Using the spin of an open shell in a 2-RDM bound: 6 electrons in 6 orbitals of triplet thioketene with its C1–C2–S angle at 80°

Triplet thioketene (C₂H₂S, SMILES C=C=S, with its heavy atoms numbered from the left), with its C1–C2–S angle set to 80°. It lies in the xy plane. Bond lengths in Å: C1–C2 1.34; C2–S 1.63. We keep 6 electrons in 6 atom-centred combinations of ROHF/6-31G* orbitals of the triplet, and freeze the other 24. They are 1 = sp(C2→S), 2 = sp(S→C2), 3 = pz(C1), 4 = pz(C2), 5 = pz(S), 6 = p(S).

H = Σ h_pq E_pq + ½ Σ (pq|rs)(E_pq E_rs − δ_qr E_ps), where E_pq = a_p†a_q + b_p†b_q, and a and b annihilate up and down electrons. Our bounds are for this finite model, defined by these rounded integrals, with h_pq = h_qp, (pq|rs) = (qp|rs) = (rs|pq) and all others zero. Repulsion integrals under 2 were replaced by their mean field. All energies are in millihartree.
h11 = −2423, h22 = −2539, h33 = −1833, h44 = −2074, h55 = −2269, h66 = −2104, h12 = −505, h16 = 17, h26 = −10, h34 = −149, h35 = −70, h45 = −125
(11|11) = 769, (11|22) = 448, (11|33) = 326, (11|44) = 603, (11|55) = 324, (11|66) = 315, (22|22) = 608, (22|33) = 272, (22|44) = 352, (22|55) = 466, (22|66) = 428, (33|33) = 591, (33|44) = 335, (33|55) = 246, (33|66) = 278, (44|44) = 633, (44|55) = 280, (44|66) = 276, (55|55) = 483, (55|66) = 403, (66|66) = 429
(12|12) = 20, (14|14) = 54, (15|15) = 3, (16|16) = 2, (24|24) = 4, (25|25) = 47, (26|26) = 30, (34|34) = 6, (35|35) = 2, (36|36) = 7, (45|45) = 4, (46|46) = 2, (56|56) = 24
(11|12) = 32, (11|16) = −4, (11|26) = −16, (11|34) = −12, (11|35) = 8, (11|45) = 9, (22|12) = 44, (22|16) = −4, (22|26) = −3, (22|34) = 2, (22|35) = 6, (22|45) = 12, (33|12) = 9, (33|26) = −22, (33|34) = −6, (33|35) = 5, (33|45) = 4, (44|12) = 7, (44|26) = −16, (44|34) = −10, (44|35) = 7, (55|12) = 13, (55|34) = 4, (55|35) = 2, (55|45) = 2, (66|12) = 7, (66|26) = 6, (66|35) = 2
(12|16) = −2, (12|26) = −2, (12|35) = 2, (12|45) = 6, (13|14) = −2, (14|15) = 6, (14|23) = 2, (14|24) = 3, (14|25) = 15, (14|36) = 2, (14|46) = −2, (14|56) = −2, (15|24) = 2, (15|25) = 3, (16|26) = −2, (23|25) = 3, (23|56) = −2, (24|25) = 8, (25|46) = −2, (25|56) = −3, (26|35) = −4, (26|45) = −2

How cheaply can we narrow the window on the energy E of the lowest triplet, and how much comes from its spin alone? The variational 2-RDM (two-electron reduced density matrix) lower bound, or bootstrap, is a semidefinite program. Its unknowns are the one- and two-body moments (expectation values), and it minimizes ⟨H⟩ under conditions that the true state meets. The moments that it finds, the minimizer, need not be those of any state. They can be taken real, and averaged over spin rotations and the changes of orbitals' signs that leave H unchanged. For an open shell, averaging over rotations makes the program smaller but the bound weaker. We start with the sum rules ⟨N⟩ = 6, ⟨E_pq N⟩ = 6⟨E_pq⟩ and ⟨S²⟩ = 2, and with ⟨O†O⟩ ≥ 0 for every O that removes two electrons (the P condition), adds two (Q) or moves one (G). Our plan from the start is to take the state with Sz = S in place of the average over rotations. In the first step we compare that with some cheap conditions, and then we set a target for the gap. At each later step we try further conditions, going on to larger ones, up to a limit, if none gains much. We shortlist them by their results, and from that list keep the cheapest that meets the target, or else the cheapest that gains at least half as much as the best.

For orbital 1, say, α1 = a1†a1, β1 = b1†b1, α1′ = 1 − α1, n1 = E11, q1 = n1 − 1, S1 is its spin, and s1 projects on single occupation. A configuration lists the number of electrons in each orbital. The upper bound comes from a trial state, here the lowest triplet eigenvector, at −9068.913. Its main configurations, with their weights rounded down, are 111111 21.3%, 111021 18.0%, 021111 12.2%, 201021 8.0%, 112011 6.5%, 021021 5.8%. Numbers are computed in floating point unless they are called proved. Proved bounds are rounded outwards. Unproved energies and gains can be off by 1 in their last digit, as we round them so that they add up. Working uses the printed numbers, an expectation value given without working uses the unrounded moments, and a 0 may be a small number rounded.

Step 1. P, Q and G give −9077.901, which leaves a gap of 8.988. We show a few of the moments, rounded, in units of 10⁻⁴. We mostly pick ones that differ a lot from the trial state's, or that a test below depends on.
moment | meaning | trial state | minimizer
S1·S6 | spin correlation of sp(C2→S) and p(S) | −125 | −285
S2·S5 | spin correlation of sp(S→C2) and pz(S) | 125 | 276
S2·S6 | spin correlation of sp(S→C2) and p(S) | 123 | 328
S3·S4 | spin correlation of pz(C1) and pz(C2) | −2529 | −2693
S3·S6 | spin correlation of pz(C1) and p(S) | 1301 | 1368
S4·S5 | spin correlation of pz(C2) and pz(S) | −1270 | −1463
E54 | an electron from pz(C2) to pz(S) | 5169 | 5217
Against the trial state, the minimizer changes the terms of H that move no electrons by −11.92. Among the others, it saves most on moving an electron from pz(C2) to pz(S) (−1.00), then a pair from sp(C2→S) to pz(C2) (−1.00), then a pair from sp(S→C2) to pz(S) (−0.92).

In this step we search separately for inequalities that involve the total spin, and reserve up to two numbered tests for them, even if other kinds of test promise more. To find the other numbered tests, we scan thousands of simple inequalities at the minimizer, and pick a few that it breaks, favouring short ones with a large estimated gain.

(1) While p(S) holds one electron, the other orbitals have spin ½ or 3/2, to make 1 in all. Then S6·S = ½(S² + S6² − (S − S6)²) is 1 or −½. So S6·S ≤ s6.
⟨S6·S⟩ = ⟨¾ s6 + S1·S6 + S2·S6 + S3·S6 + S4·S6 + S5·S6⟩ = ¾(9796) + (−285) + 328 + 1368 + (−84) + 1297 = 9971
⟨s6 − S6·S⟩ = 9796 − 9971 = −175, which is impossible. The trial state gives 7.4.

(2) Let T = S3 + S4 + S5, the spin of pz(C1), pz(C2) and pz(S), and R = S − T. They must couple to spin 1, so T·S = ½(S² + T² − R²) is 0 if T² = 0, and otherwise has these ranges: T² = ¾, −½ to 1; T² = 2, −1 to 2; T² = 15/4, −3/2 to 5/2. So 4 T² − 3 T·S ≥ 0.
⟨T²⟩ = ⟨¾ s3 + ¾ s4 + ¾ s5 + 2 S3·S4 + 2 S3·S5 + 2 S4·S5⟩ = ¾(7432) + ¾(5110) + ¾(5866) + 2(−2693) + 2(836) + 2(−1463) = 7166
⟨T·R⟩ = ⟨S1·S3 + S2·S3 + S3·S6 + S1·S4 + S2·S4 + S4·S6 + S1·S5 + S2·S5 + S5·S6⟩ = −122 + 162 + 1368 + 174 + (−182) + (−84) + (−242) + 276 + 1297 = 2647
With T·S = T² + T·R, ⟨4 T² − 3 T·S⟩ = ⟨T² − 3 T·R⟩ = 7166 − 3(2647) = −775, which is impossible. The trial state gives 68.

(3) X = α3 + α4 + α5 − 1 takes integer values, so X(X − 1) ≥ 0.
⟨½X(X − 1)⟩ = ⟨1 − α3 − α4 − α5 + α3α4 + α3α5 + α4α5⟩ = 10000 − 4844 − 3140 − 6995 + 172 + 3482 + 1278 = −47, which is impossible. The trial state gives 4.3.

Erdahl's T1 condition is ⟨O†O + OO†⟩ ≥ 0 for any sum O of products of three annihilators. The three-body terms cancel. T2 is like T1, but for products of a creator followed by two annihilators. T2′ extends T2 by letting each of its two squares add its own single annihilators, on any of the same orbitals, to O. Braces limit O to some orbitals. Three sets in braces give the orbitals for each of O's three factors. Doublet or quartet limits O to that spin.
A condition's cost is its number of Lagrange multipliers: one for an equation or inequality, and r(r + 1)/2 for each spin block with r rows, which makes 2034 for P, Q and G. Its least eigenvalue is that of its matrix at the current minimizer, in the moments' units, with a row for each distinct product of operators. Its gain is the rise in the bound when we add it and solve again.
Instead of averaging over rotations, we can take the member |ψ⟩ of the multiplet with Sz = S. Its up and down moments are then separate unknowns, the sum rules say that N↑ − 4, N↓ − 2 and S₊ = Σ a_p†b_p annihilate it, and each block has one change in Sz instead of one spin.
To search for good orbitals for a type of condition, we estimate the gains of many choices, solve with up to three of the most promising, and list the best. Other candidates may just take the orbitals of a numbered test. In all we solve with 13 conditions, and list 9.
condition | cost | least eigenvalue | gain
(3) alone | 1 | – | 0.648
(2) alone | 1 | – | 0.992
(1) alone | 1 | – | 1.001
(1) for every choice of orbitals | 6 | – | 1.001
T1 on {3,4}{1,2,3}{3,4,5} | 259 | −67 | 3.098
quartet T2 on {3,4,5,6} | 300 | −114 | 2.095
T2′ on {3,4,5}†{3,4}{3,4,5} | 510 | −134 | 2.944
T2 on {1,2,4,5,6}†{3,4}{3,5} | 750 | −105 | 3.194
P, Q and G for Sz = S | 5772 | – | 7.704
Taking Sz = S gains most in this table, but we put a low cap on the others' cost. Adding all of T1 instead would gain 7.266 at a cost of 2695. As planned, we take Sz = S from now on, and the gap falls to 1.284. We set a target of 0.3.

Step 2. The unit is now 10⁻⁵.
moment | meaning | trial state | minimizer
s3 | pz(C1) singly occupied | 72515 | 72709
α2 − β2 | spin density of sp(S→C2) | 3252 | 3518
α4 − β4 | spin density of pz(C2) | −2446 | −2722
S1·S4 | spin correlation of sp(C2→S) and pz(C2) | 881 | 1420
E52² | a pair from sp(S→C2) to pz(S) | −854 | −1200

(4) This tests the amplitude for moving two electrons from pz(C1) to pz(C2) and pz(S) with the T1 operators u = a3b3a4 and v = a4b4a5, writing (u,v) for ⟨u†v + vu†⟩.
(u,u) = ⟨α3β3α4 + α3′β3′α4′⟩ = ⟨1 − α3 − β3 − α4 + α3β3 + α3α4 + β3α4⟩ = 100000 − 73807 − 23015 − 29757 + 12057 + 3564 + 11181 = 223
(v,v) = ⟨α4β4α5 + α4′β4′α5′⟩ = ⟨1 − α4 − β4 − α5 + α4β4 + α4α5 + β4α5⟩ = 100000 − 29757 − 32479 − 96424 + 6260 + 26204 + 31947 = 5751
(u,v) = ⟨−a5†b4†b3a3⟩ = 1195
For O = 5u − v, (O,O) = 25(223) + 5751 − 10(1195) = −624, which is impossible. The trial state gives 176.

We can ask that a few orbitals have a positive reduced density matrix, with only the electron numbers and spins that the other orbitals can complete. Its higher moments are new unknowns, shared with any other condition on those orbitals. Spin-resolved P, Q and G count only the part of O|ψ⟩ whose spin equals its Sz = M ≥ 0. With O′ = [S₊, O] and O″ = [S₊, O′], its squared norm is ⟨O†O⟩ − ⟨O′†O′⟩/(2M + 2) + ⟨O″†O″⟩/(2(2M + 2)(2M + 3)).
We solve with 14 conditions, and list 9.
condition | cost | least eigenvalue | gain
T1 on {4}{3,4}{3,5} | 44 | −53 | 0.048
density matrix of {3,4,5} | 205 | – | 0.088
T2′ on {2,6} | 216 | −1.2 | 0.000
T2 on {1,2}†{3,4,5}{3,4,5} | 642 | −146 | 0.232
spin-resolved P | 906 | −21 | 0.011
spin-resolved Q | 906 | −17 | 0.015
T1 on {4,5}{1,2,3}{3,4,5} | 926 | −99 | 0.339
T2′ on {1,2}†{3,5}{4,5} | 972 | −107 | 0.107
spin-resolved G | 3960 | −86 | 0.149
We keep T2 on {1,2}†{3,4,5}{3,4,5}, and the gap falls to 1.052.

Step 3. The unit is now 10⁻⁴.
moment | meaning | trial state | minimizer
q5q6 | excess electrons in pz(S) times excess electrons in p(S) | −50 | −62
α1 − β1 | spin density of sp(C2→S) | −175 | −211
α2 − β2 | spin density of sp(S→C2) | 325 | 365
S1·S6 | spin correlation of sp(C2→S) and p(S) | −125 | −160
E62 | an electron from sp(S→C2) to p(S) | 1059 | 1072

(5) This tests the amplitude for moving an electron from sp(S→C2) to p(S) with the T1 operators u = b5a6b6, v = a2b5b6, w = b3a6b6 and x = b2b5a6.
(u,u) = ⟨β5α6β6 + β5′α6′β6′⟩ = ⟨1 − β5 − α6 − β6 + β5α6 + β5β6 + α6β6⟩ = 62
(v,v) = ⟨α2β5β6 + α2′β5′β6′⟩ = ⟨1 − α2 − β5 − β6 + α2β5 + α2β6 + β5β6⟩ = 2165
(w,w) = ⟨β3α6β6 + β3′α6′β6′⟩ = ⟨1 − β3 − α6 − β6 + β3α6 + β3β6 + α6β6⟩ = 98
(x,x) = ⟨β2β5α6 + β2′β5′α6′⟩ = ⟨1 − β2 − β5 − α6 + β2β5 + β2α6 + β5α6⟩ = 2111
(u,v) = ⟨a6†a2 − a6†a2β5 − a6†a2β6⟩ = 363
(u,w) = ⟨−b5†b3 + b5†b3α6 + b5†b3β6⟩ = −35
(u,x) = ⟨−b6†b2 + b6†b2β5 + b6†b2α6⟩ = 104
(v,w) = ⟨−a6†b3†b5a2⟩ = −214
(v,x) = ⟨−a2†b6†b2a6⟩ = 82
(w,x) = ⟨−b3†b6†b5b2⟩ = 146
For O = 19u − 3v + 2w − x, (O,O) = 361(62) + 9(2165) + 4(98) + 2111 − 114(363) + 76(−35) − 38(104) − 12(−214) + 6(82) − 4(146) = −1148, which is impossible. The trial state gives 257.

We solve with 18 conditions, and list 11.
condition | cost | least eigenvalue | gain
T1 on {6}{2,6}{3,5} | 78 | −3.4 | 0.031
density matrix of {1,2,6} | 205 | – | 0.071
T2′ on {1,2} | 216 | 1.8 | 0.000
T1 on {1,3,4,5} | 620 | −3.1 | 0.038
T1 on {1,2,5,6} | 620 | −4.1 | 0.078
spin-resolved P | 906 | −1.9 | 0.009
spin-resolved Q | 906 | −1.6 | 0.009
T2′ on {1,2,6} | 1896 | −3.9 | 0.050
T2′ on {1,2}†{1,2}{3,4,5} | 2318 | −3.6 | 0.053
T1 on {1,4,5}{1,2,3,5}{2,3,4,5} | 2462 | −9.1 | 0.387
spin-resolved G | 3960 | −5.0 | 0.133
We keep T1 on {1,4,5}{1,2,3,5}{2,3,4,5}, and the gap falls to 0.665.

Step 4.
moment | meaning | trial state | minimizer
α1 − β1 | spin density of sp(C2→S) | −175 | −210
α2 − β2 | spin density of sp(S→C2) | 325 | 363
S1·S6 | spin correlation of sp(C2→S) and p(S) | −125 | −161
S2·S6 | spin correlation of sp(S→C2) and p(S) | 123 | 157
E62 | an electron from sp(S→C2) to p(S) | 1059 | 1070
Against the trial state, the minimizer changes the terms of H that move no electrons by −1.40. Among the others, it saves most on moving an electron from sp(S→C2) to p(S) (−0.20), then a pair from sp(C2→S) to pz(C2) (−0.06).

We solve with 11 conditions, and list 7.
condition | cost | least eigenvalue | gain
density matrix of {1,2,6} | 205 | – | 0.080
spin-resolved P | 906 | −0.61 | 0.002
spin-resolved Q | 906 | −0.92 | 0.011
T2′ on {1,2,6} | 1896 | −4.0 | 0.050
T1 on {1,2,4,5,6} | 2660 | −4.7 | 0.183
spin-resolved G | 3960 | −3.3 | 0.073
T2 on {1,2,3,4,5,6}†{1,2,6}{1,2,6} | 5598 | −4.3 | 0.085
We keep T1 on {1,2,4,5,6}, and the gap falls to 0.482.

Step 5.
moment | meaning | trial state | minimizer
α1 − β1 | spin density of sp(C2→S) | −175 | −189
α2 − β2 | spin density of sp(S→C2) | 325 | 342
S1·S6 | spin correlation of sp(C2→S) and p(S) | −125 | −139
S2·S6 | spin correlation of sp(S→C2) and p(S) | 123 | 136
E62 | an electron from sp(S→C2) to p(S) | 1059 | 1069

We solve with 12 conditions, and list 9.
condition | cost | least eigenvalue | gain
density matrix of {1,2,6} | 205 | – | 0.010
spin-resolved P | 906 | −0.21 | 0.000
spin-resolved Q | 906 | −0.41 | 0.002
T1 on {3,4}{1,2,6}{3,4,5} | 1212 | −3.5 | 0.089
T2′ on {1,2,6}†{3,4,5}{3,4,5} | 2442 | −3.8 | 0.031
spin-resolved G | 3960 | −1.1 | 0.030
all of T1 | 8610 | −3.8 | 0.243
T2′ on {1,2,3,4} | 9912 | −1.4 | 0.038
T2′ on {1,2,3,4,5}†{1,2,3}{2,3,4} | 13140 | −2.2 | 0.069
The last addition has cut the gain of the density matrix of {1,2,6} from 0.080 to 0.010. We keep all of T1, and the gap falls to 0.239.

That meets the target. All three spin-resolved conditions, in place of our additions, would leave 1.121. Leaving out each addition in turn would lose 0.000, 0.000, 0.000 and 0.243. So T1 on {1,2,4,5,6}, the costliest that the target can spare, could now be dropped, which would save 2660 and leave a gap of 0.239. For comparison, P, Q and G for Sz = S would leave 0.022 with all of T2′ at a cost of 109632.

For the conditions that we kept, the Lagrange multipliers write H as a constant plus terms with nonnegative expectation values (a sum-of-squares certificate, too long to print). Rounding them and the trial state, checking in exact arithmetic and rounding the result outwards proves −9069.153 ≤ E ≤ −9068.913.
Evaluating the certificate in the trial state shows where the remaining gap is, rounded so as to add up: 0.002 in P, 0.004 in Q, 0.190 in G and 0.043 in all of T1. The other conditions have under 0.001 each.